9 repelling beads joined by 9 springs

Classical beads a to i move in a plane. Each of the springs ab, bc, cd, ci, de, ef, fg, fi, gh has the energy r²/2, and each of the 36 pairs of beads adds 1/r, r being their distance. Springs can cross. Enclose the lowest energy E₀.

Bounds are rounded outwards (lower ones down, upper ones up), the best c down, and energies in other dimensions up. Gaps come from the printed bounds.

For any w > 0, 1/r ≥ m(w) − wr²/2 with m = (3/2)w^(1/3), and equality at w = 1/r³. Giving each pair a weight w leaves Σ m(w) plus a quadratic form in the positions, with the matrix Ω = L − L(w), where L is the springs' graph Laplacian and L(w) that of the weights. So Ω ⪰ 0 proves E₀ ≥ Σ m(w).

Equal weights. The degrees are 1, 2, 3, 2, 2, 3, 2, 1, 2, and det(λ − L) = λ(λ⁴ − 9λ³ + 26λ² − 26λ + 5)(λ⁴ − 9λ³ + 26λ² − 28λ + 9). Its lowest nonzero root, 0.2492, must cover the eigenvalue 9w of L(w), so w = 0.02768 (rounded down) and E₀ ≥ 16.33.

Paths. There are 9, 11, 8, 5, 2, 1 pairs at graph distances D = 1, 2, 3, 4, 5, 6. Try w = c/D³. By Cauchy–Schwarz a pair's r² is at most D times the sum of r² along a shortest path, so it loads each spring there by c/D², shared equally among such paths. The loads, divided by c, are
bc fg: 1 + 3/4 + 4/9 + 3/16 + 2/25 + 1/36 = 2.4897
ci fi: 1 + 3/4 + 3/9 + 3/16 + 2/25 + 1/36 = 2.3786
cd ef: 1 + 3/4 + 2/9 + 1/16 = 2.0347
de: 1 + 2/4 + 2/9 + 2/16 = 1.8472
ab gh: 1 + 1/4 + 2/9 + 2/16 + 1/25 + 1/36 = 1.665
Loads up to 1 keep Ω ⪰ 0, so c ≈ 0.4017. The unrounded c gives m ≈ 1.1067, 0.5534, 0.3689, 0.2767, 0.2213, 0.1845 and E₀ ≥ 21.00. Testing Ω directly allows c = 0.4717, for 22.16.

Free weights. E is convex in the Gram matrix of the beads, so its minimum in 8 dimensions is easy to find, and its unrounded distances give the best w, here rounded down.
pairs | D | r | w | m
ab gh | 1 | 1.161 | 0.639 | 1.291987
bc fg | 1 | 1.407 | 0.359 | 1.066079
cd ef | 1 | 1.292 | 0.463 | 1.160428
ci fi | 1 | 1.384 | 0.377 | 1.083607
de | 1 | 1.231 | 0.536 | 1.218464
ac fh | 2 | 2.567 | 0.0591 | 0.584279
bd eg | 2 | 2.494 | 0.0644 | 0.601247
bi gi | 2 | 2.657 | 0.0533 | 0.564504
ce df | 2 | 2.199 | 0.094 | 0.682025
cf | 2 | 2.570 | 0.0588 | 0.583289
di ei | 2 | 1.732 | 0.192 | 0.865350
ad eh | 3 | 3.596 | 0.0215 | 0.417097
ai hi | 3 | 3.782 | 0.0184 | 0.396002
be dg | 3 | 3.570 | 0.0219 | 0.419668
bf cg | 3 | 3.950 | 0.0162 | 0.379545
ae dh | 4 | 4.716 | 0.00953 | 0.318021
af ch | 4 | 5.102 | 0.00753 | 0.294006
bg | 4 | 5.302 | 0.0067 | 0.282781
ag bh | 5 | 6.437 | 0.00374 | 0.232835
ah | 6 | 7.562 | 0.00231 | 0.198287
Ω has the diagonal 0.239, 0.836, 1.565, 0.598, 0.598, 1.565, 0.836, 0.239, 0.719, and exact elimination finds only the positive pivots 0.239, 0.290, 0.502, 0.308, 0.115, 0.163, 0.07, 0.0009. So E₀ ≥ 22.9961. Weights of 14 digits (<0.01 s) give 23.005091, and with the best of 150 descents in 2D,
23.005091 ≤ E₀ ≤ 23.005092.

Relative to the upper bound, the gap is 29% with equal weights, 8.7% with paths, 3.7% with the best c and under 0.0001% with free weights. The relaxed optimum spans 2 dimensions (numerically), with Σx² = 46.7, 3.65 along its principal axes. In 1D the best found is 33.125.